Casimir inequalities for a spin-(½, ½, ½, 1) Heisenberg strip with four sites, one triangle and one heptagon per cell

Each cell n ∈ ℤ has spins aₙ, bₙ, cₙ and dₙ of lengths ½, ½, ½ and 1 (ħ = 1), and

H = Σₙ [aₙ·bₙ + aₙ·dₙ + dₙ·aₙ₊₁ + bₙ·cₙ + cₙ·cₙ₊₁ + dₙ·dₙ₊₁].

Bound the ground-state energy per cell, e, in exact rationals by adding angular momenta.

Bounds and percentage ranges are rounded outwards (lower ends down, upper ends up), but a fraction's decimal after ≈ is rounded to the nearest. The gap and percentages come from the printed bounds.

Averaged over n, let x = ⟨aₙ·bₙ⟩, y = ⟨aₙ·dₙ + dₙ·aₙ₊₁⟩/2, z = ⟨bₙ·cₙ⟩, u = ⟨cₙ·cₙ₊₁⟩ and v = ⟨dₙ·dₙ₊₁⟩, so that e = x + 2y + z + u + v. A block here is two groups of spins, with one coupling inside each and one between them. The pairs in a group of total length A add up to [A(A + 1) − Σs(s + 1)]/2, and groups of lengths A ≥ B have a scalar product in [−B(A + 1), AB]. A block's lowest level, averaged over its images under the lattice's symmetries, is a linear inequality on the means, and a linear program combines these.

Single bonds give x ≥ −3/4, y ≥ −1, z ≥ −3/4, u ≥ −3/4 and v ≥ −2, so e ≥ −3/4 − 2 − 3/4 − 3/4 − 2 = −25/4 = −6.25.

Blocks of three spins:
- b₁·(a₁ + c₁) ≥ −½×(1 + 1), so x + z ≥ −1 (the last optimum had −3/2).
- (d₁ + a₂ + d₂)² ≥ 3/4 (spin ½ or more) puts its three pairs' sum at or above (3/4 − 2×2 − 3/4)/2, so 2y + v ≥ −2 (was −4).
- c₂·(c₁ + c₃) ≥ −½×(1 + 1), so u ≥ −1/2 (was −3/4).
Then e = (x + z) + (2y + v) + u ≥ −1 − 2 − 1/2 = −7/2 = −3.5. An optimal point is x = −3/4, y = −1/2, z = −1/4, u = −1/2, v = −1. Such blocks of four, five or six gain nothing in x, y, z, u and v alone.

Bring in the uncoupled p = ⟨bₙ·dₙ + dₙ·bₙ₊₁⟩/2, which must cancel in the end:
- With d₁ + b₂ + d₂ of length ½, 3/2 or 5/2, 3 a₂·(d₁ + b₂ + d₂) + d₁·b₂ + d₁·d₂ + b₂·d₂ is at least −9/4 − 2 = −17/4, −15/4 − 1/2 = −17/4 or −21/4 + 2 = −13/4, so 3x + 6y + v + 2p ≥ −17/4.
- c₂·(c₁ + b₂ + c₃) ≥ −½×(3/2 + 1), so z + 2u ≥ −5/4.
- d₂·(d₁ + d₃) ≥ −1×(2 + 1), so v ≥ −3/2.
- With d₁ + d₂ of length 0, 1 or 2, −2 b₂·(d₁ + d₂) + d₁·d₂ is at least 0 − 2 = −2, −1 − 1 = −2 or −2 + 1 = −1, so v − 4p ≥ −2.
Then e = (1/6)(3x + 6y + v + 2p) + (1/2)(x + z) + (1/2)(2y + v) + (1/2)(z + 2u) + (1/4)v + (1/12)(v − 4p) ≥ −17/24 − 1/2 − 1 − 5/8 − 3/8 − 1/6 = −27/8 = −3.375. An optimal point is x = −1/2, y = −1/4, z = −1/2, u = −3/8, v = −3/2, p = 1/8.

Bring in the uncoupled q = ⟨aₙ·aₙ₊₁⟩, r = ⟨aₙ·dₙ₊₁ + dₙ·aₙ₊₂⟩/2 and t = ⟨dₙ·dₙ₊₂⟩, which must cancel in the end:
- With d₁ + a₂ + a₃ + d₃ of length 0, 1, 2 or 3, 3 d₂·(d₁ + a₂ + a₃ + d₃) + d₁·a₂ + d₁·a₃ + d₁·d₃ + a₂·a₃ + a₂·d₃ + a₃·d₃ is at least 0 − 11/4 = −11/4, −6 − 7/4 = −31/4, −9 + 1/4 = −35/4 or −12 + 13/4 = −35/4, so 8y + 6v + q + 2r + t ≥ −35/4.
- With d₁ + a₂ + d₃ of length ½, 3/2 or 5/2, 5 d₂·(d₁ + a₂ + d₃) + 2 (d₁·a₂ + d₁·d₃ + a₂·d₃) is at least −5 − 4 = −9, −25/2 − 1 = −27/2 or −35/2 + 4 = −27/2, so 7y + 10v + 2r + 2t ≥ −27/2.
- With d₁ + a₂ and a₃ + d₃ of lengths (½, ½), (½, 3/2), (3/2, ½) or (3/2, 3/2), −3 (d₁ + a₂)·(a₃ + d₃) + d₁·a₂ + 3 a₃·d₃ is at least −3/4 − 1 − 3 = −19/4, −9/4 − 1 + 3/2 = −7/4, −9/4 + 1/2 − 3 = −19/4 or −27/4 + 1/2 + 3/2 = −19/4, so 4y − 3q − 6r − 3t ≥ −19/4.
- With d₁ + a₂ of length ½ or 3/2, −3 d₃·(d₁ + a₂) + 2 d₁·a₂ is at least −3/2 − 2 = −7/2 or −9/2 + 1 = −7/2, so 2y − 3r − 3t ≥ −7/2.
Then e = (1/6)(3x + 6y + v + 2p) + (1/2)(x + z) + (9/104)(8y + 6v + q + 2r + t) + (3/130)(7y + 10v + 2r + 2t) + (3/104)(4y − 3q − 6r − 3t) + (1/65)(2y − 3r − 3t) + (1/2)(z + 2u) + (1/12)(v − 4p) ≥ −17/24 − 1/2 − 315/416 − 81/260 − 57/416 − 7/130 − 5/8 − 1/6 = −339/104 ≈ −3.2596. An optimal point is x = −17/26, y = −5/26, z = −9/26, u = −47/104, v = −37/26, p = 15/104, q = −3/52, r = 9/26, t = 9/13.

All two-group blocks of up to six among nine consecutive spins (ordered a₁, b₁, c₁, d₁, a₂, …), with 23 unknowns, give e ≥ −3.2374 from 21 inequalities, a separate certificate that is not printed. The uncoupled p, q, r and t were picked with hindsight, by trying subsets of the means in this program's certificate.

From above, take products of blocks in which two groups at full length are coupled to their least total spin. The projection theorem gives the moments, and a bond between blocks has their product. Periods of 1 and 2 cells were searched.
- Single spins, repeated every two cells: point a₁, c₁, b₂, d₂ up and b₁, d₁, a₂, c₂ down. Then x = −1/4, y = (2×1/2 − 2×1/2)/4 = 0, z = −1/4, u = −1/4 and v = −1, so e ≤ −7/4 = −1.75.
- Pairs, repeated every two cells: couple a₁ with b₁ to a singlet, so that ⟨a₁·b₁⟩ = −3/4; likewise c₁ with c₂; likewise a₂ with b₂; couple d₁ with d₂ to a singlet, so that ⟨d₁·d₂⟩ = −2. Then x = −3/4, y = 0, z = 0, u = (−3/4 + 0)/2 = −3/8 and v = (−2 + 0)/2 = −1, so e ≤ −17/8 = −2.125.
- Up to five spins, repeated every two cells: couple a₁ with b₁ to a singlet, so that ⟨a₁·b₁⟩ = −3/4; couple c₁ + b₂ (spin 1) with c₂ to total spin ½, pointing up, so that, for example, ⟨c₁·c₂⟩ = −1/2, ⟨cᶻ₁⟩ = 1/3 and ⟨cᶻ₂⟩ = −1/6; couple d₂ + a₄ (spin 3/2) with d₃ to total spin ½, pointing down, so that ⟨d₂·d₃⟩ = −5/3, ⟨d₃·a₄⟩ = −5/6, ⟨dᶻ₂⟩ = −5/9, ⟨aᶻ₄⟩ = −5/18 and ⟨dᶻ₃⟩ = 1/3. Then x = (−3/4 − 5/54)/2 = −91/216, y = (−5/6 + 2×0 + 25/162)/4 = −55/324, z = (0 − 1/2)/2 = −1/4, u = (−1/2 − 1/18)/2 = −5/18 and v = (−5/27 − 5/3)/2 = −25/27, so e ≤ −1435/648 ≈ −2.2145.

Numerically, weighted clusters of 11 spins certify e ≥ −3.029 (0.4 s for the best cluster tried), and a matrix-product state of bond dimension 32 certifies e ≤ −2.829 (2 s). The gap between the rational bounds −3.2374 (from all two-group blocks) and −1435/648 is 1.023, about 36% of |e| ≈ 2.829. By the numerical bounds, the rational lower bound's own error is 20 to 40% of that gap.

The matrix-product state has x = −0.6067, y = −0.1409, z = −0.2955, u = −0.3616, v = −1.2835, p = 0.0917, q = −0.0775, r = 0.1443 and t = 0.5944 (uncertified). Its excess over −339/104, which includes its own error, is the sum of each inequality's slack times its multiplier:

inequality | slack | multiplier | product
3x + 6y + v + 2p ≥ −17/4 | 0.4844 | 1/6 | 0.0807
x + z ≥ −1 | 0.0978 | 1/2 | 0.0489
8y + 6v + q + 2r + t ≥ −35/4 | 0.7273 | 9/104 | 0.0629
7y + 10v + 2r + 2t ≥ −27/2 | 1.1561 | 3/130 | 0.0267
4y − 3q − 6r − 3t ≥ −19/4 | 1.7699 | 3/104 | 0.0511
2y − 3r − 3t ≥ −7/2 | 1.0021 | 1/65 | 0.0154
z + 2u ≥ −5/4 | 0.2313 | 1/2 | 0.1157
v − 4p ≥ −2 | 0.3497 | 1/12 | 0.0291

These products, from the rounded means, add up to 0.4305.

With coupling J on the v bonds, e = x + 2y + z + u + Jv. Keep to coupled pairs. Other blocks then matter too:
- a₂·(d₁ + d₂) ≥ −½×(2 + 1), so y ≥ −3/4.
- With d₁ + d₂ of length 0, 1 or 2, 4 a₂·(d₁ + d₂) + d₁·d₂ is at least 0 − 2 = −2, −4 − 1 = −5 or −6 + 1 = −5, so 8y + v ≥ −5.
- a₂·(d₁ + b₂ + d₂) ≥ −½×(5/2 + 1), so x + 2y ≥ −7/4.

J | optimal x, y, z, u, v | e ≥
0 to 1/8 | −1/4, −3/4, −3/4, −1/4, 1 | −11/4 + J
1/8 to 1 | −3/4, −1/2, −1/4, −1/2, −1 | −5/2 − J
1 to 4 | −3/4, −1/4, −1/4, −1/2, −3/2 | −2 − (3/2)J